The ground-state spin of Cr₈ as an 8-site fragment of the triangular lattice

All 8 sites are Cr³⁺ (s = 3/2). H = Σ J Sᵢ·Sⱼ over 13 bonds (model values, cm⁻¹):
J = 4 on 1–3, 1–4, 2–3, 2–5, 2–6, 3–4, 3–6, 3–7, 4–7, 5–6, 5–8, 6–7, 6–8
Without diagonalizing, which total spin from 0 to 12 has the least energy E(S)? M is the total Sᶻ.

Bounds are rounded outwards (lower ones down, upper ones up). Differences and the percentage come from the printed bounds.

Lieb–Mattis fails on the loop 1–3–4–1, with its 3 antiferromagnetic bonds. A best collinear state turns 3, 4, 5, 6 down and frustrates 3–4, 3–6, 5–6, for an energy −117 + 2×27 = −63 and |M| = 0.

S(A) sums the spins on the sites A, and a ⊗ b → c gives the sizes of two spins and of their sum. In a coupled state Sᵢ acts as gᵢS(A) (projection theorem), with g = 1 at first. Joining A to B adds the energy K times the product S(A)·S(B), where K = Σ J gᵢgⱼ over the bonds between them:
  Align S(2,8) to 3: g = 1/2.
  Align S(3,4) to 3: g = 1/2, inner bonds 4×2.25 = 9.
  S₁ with S(3,4), 3/2 ⊗ 3 → 3/2: product (3.75 − 3.75 − 12)/2 = −6, K = 2×4×(1/2) = 4, energy −24; g scales by (3.75 − 6)/3.75 = −3/5 and 8/5.
  S(2,8) with S₅, 3 ⊗ 3/2 → 3/2: product (3.75 − 12 − 3.75)/2 = −6, K = 2×4×(1/2) = 4, energy −24; g scales by (12 − 6)/3.75 = 8/5 and −3/5.
  S(1,3,4) with S₆, 3/2 ⊗ 3/2 → 3: product (12 − 3.75 − 3.75)/2 = 2.25, K = 4×(4/5) = 3.2, energy 7.2; g scales by 1/2 and 1/2.
  S(1,3,4,6) with S(2,5,8), 3 ⊗ 3/2 → 3/2: product (3.75 − 12 − 3.75)/2 = −6, K = 4×(2/5)×(4/5) + 2×4×(1/2)×(4/5) + 4×(−3/5)×(1/2) = 3.28, energy −19.68; g scales by (12 − 6)/3.75 = 8/5 and −3/5.
  S(1…6,8) with S₇, 3/2 ⊗ 3/2 → 0: product (0 − 3.75 − 3.75)/2 = −3.75, K = 2×4×(16/25) + 4×(4/5) = 8.32, energy −31.2.
So min E ≤ 9 − 2×24 + 7.2 − 19.68 − 31.2 = −82.68, with S = 0. A matrix-product state certifies E(1) ≤ −85.896. Any sector with a lower bound above that is out.

Split H − 14.75M into solvable pieces, whose minima add up to a lower bound. M′ is a piece's own M:
  S₁·S₄ − 2M′ is least at 3/2 ⊗ 3/2 → 1: −2.75 − 2×1 = −4.75; likewise S₅·S₈
  S₂·S₅ − 2M′ is least at 3/2 ⊗ 3/2 → 1: −2.75 − 2×1 = −4.75; likewise S₄·S₇
  2 S₃·S(1,2) − 5M′ is least at 3/2 ⊗ 3 → 3/2: 2×(−6) − 5×(3/2) = −19.5; likewise S₆·S(7,8)
  S₄·S(1,7) − 3.5M′ is least at 3/2 ⊗ 3 → 5/2: −3.5 − 3.5×(5/2) = −12.25; likewise S₅·S(2,8)
  S(1,3,4)² − 4.25M′ is least at spin 3/2: 3.75 − 4.25×(3/2) = −2.625; likewise S(5,6,8)²
  S(2,3,6)² − 1.25M′ is least at spin 1/2: 0.75 − 1.25×(1/2) = 0.125; likewise S(3,6,7)²
  S(2,5,6)² − 3M′ is least at spin 1/2: 0.75 − 3×(1/2) = −0.75; likewise S(3,4,7)²
Bonds in several pieces get their full J: 2×2 = 4 on 1–3, 2–3, 2–6, 3–4, 3–6; 2 + 2×1 = 4 on 1–4, 2–5 (and bonds equivalent by symmetry). The pieces' fields total 5 + 4.25 + 3.5 + 2 = 14.75 on 1, 8; 5 + 3.5 + 3 + 2 + 1.25 = 14.75 on 2, 7; 5 + 4.25 + 3 + 2×1.25 = 14.75 on 3, 6; 4.25 + 3.5 + 3 + 2×2 = 14.75 on 4, 5. Subtract the squares' s(s+1) terms, 67.5. The sum is −2×4.75 − 2×4.75 − 2×19.5 − 2×12.25 − 2×2.625 + 2×0.125 − 2×0.75 − 67.5 = −156.5, so at M = S, E(S) ≥ −156.5 + 14.75S. That reaches −85.896 at S ≈ 4.79, and excludes S ≥ 5.

A moment bound minimizes ⟨H⟩ requiring only ⟨O†O⟩ ≥ 0 for spin polynomials O of a given degree (at degree 3, scalars and vectors on connected sites), and that S² acts as S(S+1) in the moments used. Optimality adds two facts about a sector's lowest state: ⟨[H, Sᵢ·Sⱼ×Sₖ]⟩ = 0, and ⟨[O, [H, O]]⟩ ≥ 0 for O = Σ c Sᵢ·Sⱼ. Certified bounds on E(S) (costs are for S = 1), with a dash where one wasn't run:
S | multiplets | degree 1 (16 moments, <0.1 s) ≥ | degree 2 (230, 0.1 s) ≥ | + optimality (230, 0.3 s) ≥ | + degree 3 (1172, 2 s) ≥ | trial ≤
0 | 364 | −105.001 | −85.933 | −85.793 | −85.394 | −85.371
1 | 1000 | −109.860 | −87.159 | −86.896 | −86.034 | −85.896
2 | 1400 | −108.877 | −84.798 | −84.506 | −83.494 | −83.303
3 | 1505 | −104.780 | −79.444 | – | – | –
4 | 1351 | −97.871 | −71.328 | – | – | –
The spins not listed are already excluded.

Degree 1 removes none; degree 2 removes S = 2, 3 and 4; optimality removes S = 0. E(1) is enclosed to 0.138 cm⁻¹ (0.16% of 85.896). So the ground state has S = 1, and not the collinear 0. The lowest level of another spin lies between −85.394 + 85.896 = 0.502 and −85.371 + 86.034 = 0.663 cm⁻¹ higher.

Uncertified mean ⟨Sᶻᵢ⟩ at M = S = 1 in the last relaxation (trial state in brackets): 0.84 (0.84) on {1,8}, 0.79 (0.79) on {2,7}, −0.53 (−0.53) on {3,6}, −0.59 (−0.60) on {4,5}. Over all sites they add up to M, apart from rounding.